LiH³⁺ at a bond length of 0.4 in a magnetic field of 60, m = −1: finding a lower bound with a short, complete proof

An electron moves around two fixed nuclei on the z axis: A, of charge 3, at z = −0.2, and B, of charge 1, at z = 0.2. Its distances are a from A, b from B and ρ from the axis. A magnetic field of strength 60 is parallel to z. In the symmetric gauge, and with spin left out, it adds 60²/8 times the squared distance from the axis, and 60/2 times the angular momentum about it. E is the lowest level with angular momentum −1 about the z axis. In atomic units, without the constant Coulomb energy between A and B,
  H = −∇²/2 + V, with V = −3/a − 1/b − 30 + 450ρ².
A large variational calculation gives a computed E, which guides the searches but is not used in the proofs. The task is to prove a lower bound without a basis set, and to find an upper bound.

Use the prolate spheroidal coordinates λ = 5(a + b)/2 and μ = 5(a − b)/2, and let p = λ² − μ², so that λ ≥ 1, −1 ≤ μ ≤ 1 and V = 18(1 − μ²)(λ² − 1) − 30 − 20λ/p + 10μ/p. The lowest state is unique and has no nodes beyond those that its symmetry forces, so it is χ times a function of λ and μ, where χ = x − iy. As ∇²χ = 0, ∇²(χf) = χΔf, where Δf = ∇²f + 2∇χ·∇f/χ. Then
  |∇λ|² = 25(λ² − 1)/p, |∇μ|² = 25(1 − μ²)/p, ∇λ·∇μ = 0, Δλ = 100λ/p, Δμ = −100μ/p.

The local energy of φ = χ exp(−S) is
  W = Hφ/φ = V + ΔS/2 − |∇S|²/2.
For any state ψ of this form, integration by parts gives ⟨ψ|H − W|ψ⟩ = ∫|∇ψ − ψ∇φ/φ|²/2 ≥ 0, so E ≥ inf W (Barta's inequality). Here S must be finite inside the region. It may have cusps, but no kink across a surface, which would add a delta function to W. To be checked by hand, the proof must be short, so allow at most 25 terms in the numerator of W minus a constant, as one fraction in λ and μ. Limits are for ε → 0⁺. Proved bounds are rounded outwards, the window comes from the printed bounds, and its percentage is rounded up.

A beam search adds simple terms to S one at a time, within that limit, with constants sized from the variational calculation. At each step it keeps up to three forms of S, judged by their gap to the computed E and the length of the numerator, and in all it tries about 100. The steps below retrace the start of the winning form, and show in hindsight that all but the last fall short of the final bound. Each new term is compared with others that are picked afterwards, from those that do clearly worse, or from the best few of those that are too long for the search.

Start with S = αλ + βμ, for which
  W = −25α²(λ² − 1)/(2p) − 25β²(1 − μ²)/(2p) + 18(1 − μ²)(λ² − 1) − 30 + 10(5α − 2)λ/p + 10(1 − 5β)μ/p.
A search over simple configurations finds a few that bound inf W from above.
  At λ = 2, μ = −1 (on the axis, 0.20 from A), W is W₁ = −25α²/2 + 100α/3 + 50β/3 − 140/3.
  At λ = 2, μ = 1 (on the axis, 0.20 from B), W is W₂ = −25α²/2 + 100α/3 − 50β/3 − 40.
So inf W ≤ W₁/2 + W₂/2 = −25α²/2 + 100α/3 − 130/3 = −190/9 − 25(3α − 4)²/18. Whatever the coefficients, that is at most −21.

Some candidates for a term γf, with all the coefficients optimized (computed):
  f | terms in the numerator | best γ | inf W
  λμ⁴ | 16 | −1.8 | −30
  (1 − μ²)(λ² − 1) | 15 | 0.49 | 16
  1/(3 + μ) | 30 | no gain (meaning under about 1% of what is left to gain)
The winning form has f = (1 − μ²)(λ² − 1), for which Δf = 200, so that S = αλ + βμ + γ(1 − μ²)(λ² − 1).
The winning form has three more terms, (1 − μ²)(λ² − 1)/(1 + λ), λμ and μ³, which raise inf W to about 17.7 (computed). But no short proof is found beyond this step, so stop here.
This step's optimum has α ≈ 0.487, β ≈ 0.287 and γ ≈ 0.488. To leave room to round the coefficients, aim for E ≥ 15.5. No short proof of that is found, nor of E ≥ 15, so settle for E ≥ 13. The best bound proved along the way is E ≥ 17.6, with S = 14λ/25 + 43μ/200 + 23(1 − μ²)(λ² − 1)/40 − 63(1 − μ²)(λ² − 1)/(200(1 + λ)) + 11λμ/100 − μ³/25, but its proof is not short enough to check by hand.

Round the coefficients to fractions one at a time, optimizing the rest again. Repeat with larger denominators, and keep the shortest proof found. With S = λ/2 + μ/6 + (1 − μ²)(λ² − 1)/2,
  ∂S/∂λ = 1/2 + λ(1 − μ²)
  ∂S/∂μ = 1/6 − μ(λ² − 1)
  ΔS = 50(3λ − μ + 6λ² − 6μ²)/(3p)
Multiply W − 13 by D = 72(λ² − μ²), which is positive, one part at a time:
  D(V − 13) = −1440λ + 720μ − 4392λ² + 4392μ² + 1296λ⁴ − 1296μ⁴ − 1296λ⁴μ² + 1296λ²μ⁴
  DΔS/2 = 1800λ − 600μ + 3600λ² − 3600μ²
  D|∇S|²/2 = 225(1 + 2λ − 2λμ²)²(λ² − 1) + 25(1 + 6μ − 6λ²μ)²(1 − μ²)
    = −200 − 900λ + 300μ − 675λ² + 875μ² + 900λ³ − 300λ²μ + 900λμ² − 300μ³ + 900λ⁴ − 900μ⁴ − 900λ³μ² + 300λ²μ³ − 900λ⁴μ² + 900λ²μ⁴
  N = D(W − 13) = 200 + 1260λ − 180μ − 117λ² − 83μ² − 900λ³ + 300λ²μ − 900λμ² + 300μ³ + 396λ⁴ − 396μ⁴ + 900λ³μ² − 300λ²μ³ − 396λ⁴μ² + 396λ²μ⁴
Put λ = 1 + w and μ = 2v − 1, with 0 ≤ v ≤ 1 and w ≥ 0. Then
  N = 240 + 2156v + 918w − 1916v² − 9600vw + 279w² + 27072v²w − 5664vw² − 30144v³w + 14400v²w² + 2736vw³ + 12672v⁴w − 15072v³w² − 2736v²w³ + 1584vw⁴ + 6336v⁴w² − 1584v²w⁴
    = 1370w(1 − 3v + 2v²)²(1 − v) + (1 − v)(1 − w)²(469 + 4640v + 8390vw + 1459vw²)/2 + vw²(1 − v)(5916v + 1709w²)/2 + w(1 − v)²(34 + 89w + 894v² + 10000v³ + 12114v²w)/2 + 11/2 + 141v/2 + 404v² + 133v²w + 305v⁴w + 480v⁵w + 279v⁴w²
In the final forms, every term is a product of squares and of factors that are nonnegative in the allowed ranges, so W ≥ 13 everywhere, and E ≥ 13.

For an upper bound, try ψ = χP exp(−S), with S = αλ and P a polynomial. With the parameters optimized (computed), a constant polynomial gives 24.32. Add up to three more terms, one at a time, for as long as each closes at least 5% of the gap to the computed E and leaves the working short.
For the first of them, 11 candidates are tried. The best, and a few of those that do clearly worse, would give:
  λ²μ²: 22.61
  μ⁴: 24.10
  (1 − μ²)(λ² − 1): 22.45
  λ: 22.71
  λ³: 22.56
Keep (1 − μ²)(λ² − 1).
The other 10 are tried for the next term, and are listed in the same way:
  λ²μ²: 21.64
  μ: 22.22
  λ²: 21.55
  μ³: 22.33
  λ: 20.52
Keep λ.
The other nine are tried for the next term, and are listed in the same way:
  λ²: 20.47
  λμ: 20.26
  μ²: 20.49
Keep λμ.

Take S = 7λ/3 and P = 7 + 3(1 − μ²)(λ² − 1) − 11λ + λμ. By the variational principle E ≤ ⟨WP² + |∇P|²/2⟩/⟨P²⟩, where ⟨X⟩ is the mean of X with weight |χ|² exp(−2S). Here
  W = V + ΔS/2 − |∇S|²/2 = 1225/(18p) − 48 + 290λ/(3p) + 10μ/p − 1225λ²/(18p) + 18λ² + 18μ² − 18λ²μ²
  P² = 16 − 88λ + 145λ² + 8λμ + 24μ² − 66λ³ − 22λ²μ − 66λμ² + 9λ⁴ + 6λ³μ − 5λ²μ² + 6λμ³ + 9μ⁴ + 66λ³μ² − 18λ⁴μ² − 6λ³μ³ − 18λ²μ⁴ + 9λ⁴μ⁴
  |∇P|²/2 = −25(121 − 132λ − 22μ − 86λ² − 35μ² + 132λ³ + 22λ²μ + 132λμ² − 36λ⁴ + 36μ⁴ − 132λ³μ² + 36λ⁴μ² − 36λ²μ⁴)/(2p)
The volume element times |χ|² is proportional to (1 − μ²)(λ² − 1)(λ² − μ²), with μ from −1 to 1 and λ from 1 to ∞. Every integrand is then a polynomial times exp(−kλ), and the integrals Aₙ of λⁿ exp(−kλ) obey Aₙ = A₀ + nAₙ₋₁/k.
With the exact means, ⟨P²⟩ ≈ 46.067 and ⟨WP² + |∇P|²/2⟩ ≈ 934.75, which proves E ≤ 20.30.

Together, 13 ≤ E ≤ 20.30, a window of 7.3. The continuum for this symmetry starts at 30, so the state is bound, and the window is at most 76% of its binding energy.